Two bosons and an impurity in a one-dimensional trap

Two identical bosons A of mass 1 and an atom B of mass 4 move on a continuous line, each in a harmonic trap with ħ = ω = 1. Pairs repel by gδ(x − x′), with g(AA) = 5 and g(AB) = 2. E is the second level of odd parity of the internal motion, without the centre of mass's ½.

Bounds are rounded outwards (lower ones down, upper ones up). Gaps come from the printed numbers.

In mass-scaled coordinates this is a plane oscillator, where a pair of reduced mass μ makes a δ line of strength γ = g√μ: 5√(1/2) = 3.5355 for AA and 2√(4/5) = 1.7889 for AB. Each ordering fills a wedge of angle φ, with cos²φ = (1/2) × (4/5)/1² = 2/5 (50.768°) for AAB and cos²φ = (4/5) × (4/5)/4² = 1/25 (78.463°) for ABA. Free levels are 2, 4, 4, 6, 6, 6, 8, 8, …, and hard cores on all three pairs give 1 + 360°/78.463° in ABA, so 4 ≤ E ≤ 5.589.

In the free states with (3, 0) and (1, 2) quanta along and across AA, √π V = 3.5355 × [[1, 0], [0, 1/2]] + 2 × 1.7889 × [[7/25, 0], [0, 14/25]] ≈ [[4.537, 0], [0, 3.771]], with eigenvalues 3.771 and 4.537, so first order estimates 4 + 3.771/√π = 6.128, beyond even the hard-core value.

Weinstein weakens each line by letting it act on only n Hermite modes. With G their free resolvent, each negative eigenvalue of 1/γ + G(ε) is a level lifted above ε. Take ε = 4.47 and the mode x exp(−x²/2), which leaves 2.97 for the motion across. On one line G = Γ(−1.235)/2Γ(−0.735) = −0.44792. Between lines whose directions differ by θ, √π G = Σⱼ C(2j, j) 4⁻ʲ cos²ʲ⁻¹θ (cos²θ − 2j sin²θ)/(2j + 2 − ε):
AA and AB, θ = 50.768°: √(2/5) × [−1/2.47 + (2/5)/0.47 − (3/10)/1.53 − (4/25)/3.53 − (77/1000)/5.53 + …], so the whole series gives G = 0.06551
AB and the other AB, θ = 180° − 78.463°: −√(1/25) × [−1/2.47 + (47/50)/0.47 − (57/1000)/1.53 − 0.00286/3.53 − 0.000134/5.53 + …], so G = −0.17569.
On AA and the normalized sum of the AB modes (whose coupling to AA gains √2), 1/γ + G = [[0.28284 − 0.44792, 0.09265], [0.09265, 0.55902 − 0.44792 − 0.17569]], with eigenvalues −0.220 and −0.0094. Of three free levels under 4.47, one can stay, so E ≥ 4.47. At 4.52, [[−0.097, 0.052], [0.052, 0.025]] lifts one of three, too few.

Rayleigh–Ritz with polynomials in each wedge's polar coordinates gives upper bounds. Gaps are relative to the shift from 4, about 1.00.
n | trial functions | lower | upper | gap | time
1 | hard cores | 4.47 | 5.59 | 112% | 70 ms
2 | 12 | 4.99 | 5.42 | 43% | 70 ms
4 | 40 | 5.000164 | 5.000210 | 0.0046% | 60 ms
8 | 84 | 5.0001829 | 5.0001848 | 0.00019% | 0.11 s
16 | 180 | 5.00018443 | 5.00018470 | 2.7×10⁻⁵% | 0.22 s
So 5.00018443 ≤ E ≤ 5.00018470. Eight modes give 4.364 without AA (whose trial ⟨V⟩ is 0.109) and 4.607 without AB (whose trial ⟨V⟩ is 0.265).

The same methods enclose the other low levels of this symmetry.
level | free | bounds (lower at n = 8) | all cores hard
lowest | 2 | [3.450561, 3.450642] | 1 + 180°/50.768° ≈ 4.546 in AAB
third | 4 | [5.34039, 5.34073] | 3 + 180°/50.768° ≈ 6.546 in AAB
fourth | 6 | [6.832148, 6.832150] | 3 + 360°/78.463° ≈ 7.588 in ABA
fifth | 6 | [7.023359, 7.023367] | 1 + 360°/50.768° ≈ 8.091 in AAB
sixth | 6 | [7.25476, 7.25567] | 5 + 180°/50.768° ≈ 8.546 in AAB

Scaling all couplings:
g(AA), g(AB) | lower at n = 16 | upper
0.5, 0.2 | 4.1991739 | 4.1991740
2.5, 1 | 4.7189142 | 4.7189143
10, 4 | 5.2253012 | 5.2253016
50, 20 | 5.4979164 | 5.4979166